Lowest level of a polyomino of 13 squares with free and repulsive walls

· A B · ·
· C D E F
· G H I J
K L M · ·

In the union of these 13 unit squares, a particle has the energy ∫|∇ψ|² + ∮αψ², so that ∂ψ/∂n + αψ = 0 on the boundary. Here α = 3 along the bottom of KLM, the top of AB and the right of B; and α = 0 (free, or Neumann) on every other wall. Bound the lowest eigenvalue λ, in the continuum. Also bound s = ∫ψ² over the walls with α = 3, for the normalized ground state.

Bounds are rounded outwards (lower ones down, upper ones up). Gaps and the bounds on s come from the printed numbers.

A constant ψ gives λ ≤ (3×6)/13 = 18/13. Along a straight run of squares, the energy per unit probability is at least the lowest level of an interval with the same length and end coefficients.

direction | runs | length | α at the ends | level ≥
along x | AB | 2 | 0, 3 | 0.455
along x | CDEF, GHIJ | 4 | 0, 0 | 0
along x | KLM | 3 | 0, 0 | 0
along y | ACGL, BDHM | 4 | 3, 3 | 0.455
along y | EI, FJ | 2 | 0, 0 | 0
along y | K | 1 | 0, 3 | 1.421

No square's two runs are cheaper than E's, so slicing gives only λ ≥ 0.

From above, try a piecewise bilinear ψ with these corner values:

 ·  1  2  0  ·  ·
 ·  5  6  6 16 19
 ·  7  8 12 16 19
 2  4  6 10 17 19
 1  1  2  2  ·  ·

Summed over A to M, ∫|∇ψ|² = (102 + 160 + 30 + 136 + 384 + 54 + 52 + 120 + 192 + 40 + 34 + 88 + 256)/6 = 824/3 and ∫ψ² = (492 + 520 + 1536 + 2368 + 5808 + 11052 + 1432 + 2976 + 6900 + 11362 + 160 + 424 + 1024)/36 = 23027/18. The integral of ψ² is 23 where α = 3. So λ ≤ 6186/23027 ≤ 0.2687.

Hersch's method gives each shared edge its own number p, and adds p∫ψ² over that edge to the energy on one side and −p∫ψ² on the other, which changes nothing in total. Each square then separates into intervals with these Robin coefficients at their ends (α at walls), and λ is at least the lowest square's level. The table gives each interval's two coefficients and its ground state, with rounded constants and coordinates measured within the square, and adds up the exact levels, each rounded down.

square | x ends: ground state | y ends: ground state | level ≥
A | (0, −0.19): cosh(0.450x) | (−0.56, 3): sin(0.643(1−y) + 0.21) | −0.203 + 0.413 = 0.210
B | (0.19, 3): sin(1.31(1−x) + 0.41) | (−1.31, 3): sinh(1.22(1−y) + 0.43) | 1.703 − 1.479 = 0.224
C | (0, −0.23): cosh(0.499x) | (−0.01, 0.56): cos(0.677y + 0.015) | −0.249 + 0.457 = 0.208
D | (0.23, −0.65): cosh(0.811x + 0.29) | (−0.02, 1.31): cos(0.931y + 0.021) | −0.658 + 0.867 = 0.209
E | (0.65, −0.23): cos(0.487x − 0.93) | (−0.03, 0): cosh(0.174(1−y)) | 0.236 − 0.031 = 0.205
F | (0.23, 0): cos(0.462(1−x)) | (0, 0): 1 | 0.213
G | (0, −0.35): cosh(0.628x) | (0.74, 0.01): cos(0.775y − 0.76) | −0.395 + 0.600 = 0.205
H | (0.35, −0.56): cosh(0.660x + 0.59) | (0.79, 0.02): cos(0.802y − 0.78) | −0.436 + 0.643 = 0.207
I | (0.56, −0.23): cos(0.425x − 0.92) | (0, 0.03): cos(0.172y) | 0.181 + 0.029 = 0.210
J | (0.23, 0): cos(0.462(1−x)) | (0, 0): 1 | 0.213
K | (0, −0.88): cosh(1.10x) | (3, 0): cos(1.19(1−y)) | −1.209 + 1.421 = 0.212
L | (0.88, −0.35): sin(0.434x + 0.46) | (3, −0.74): sin(0.151y + 0.050) | 0.188 + 0.022 = 0.210
M | (0.35, 0): cos(0.559(1−x)) | (3, −0.79): sinh(0.304y + 0.10) | 0.312 − 0.093 = 0.219

Hence λ ≥ 0.205, set by E and G. Subdividing tightens this. Each row below uses the optimal p on its grid for the lower bound, and Rayleigh–Ritz with piecewise biquadratic functions for the upper one. Graded parts grow as 1:3:5:… from both ends.

parts per side | numbers p | functions | lower | upper | gap/upper | time
1 | 17 | 71 | 0.211 | 0.237 | 11% | 5 ms
2 equal | 86 | 245 | 0.219 | 0.233 | 6.0% | 20 ms
4 graded | 380 | 905 | 0.2265 | 0.2300 | 1.5% | 30 ms
8 graded | 1592 | 3473 | 0.22860 | 0.22951 | 0.40% | 0.1 s
16 graded | 6512 | 13601 | 0.22920 | 0.22944 | 0.10% | 0.8 s

If α = 3 is changed to β, the old ground state shows that the new level is at most 0.22944 + (β − 3)s.

β | lower | upper | hence
1.5 | 0.20091 | 0.20118 | s ≤ 0.0191
2.7 | 0.22548 | 0.22587 | s ≤ 0.0132
3.3 | 0.23206 | 0.23251 | s ≥ 0.00873
4.5 | 0.24076 | 0.24129 | s ≥ 0.00754

The best biquadratic trial state has s = 0.0110, with 40.6% along the right of B, 38.9% along the bottom of KLM and 20.5% along the top of AB.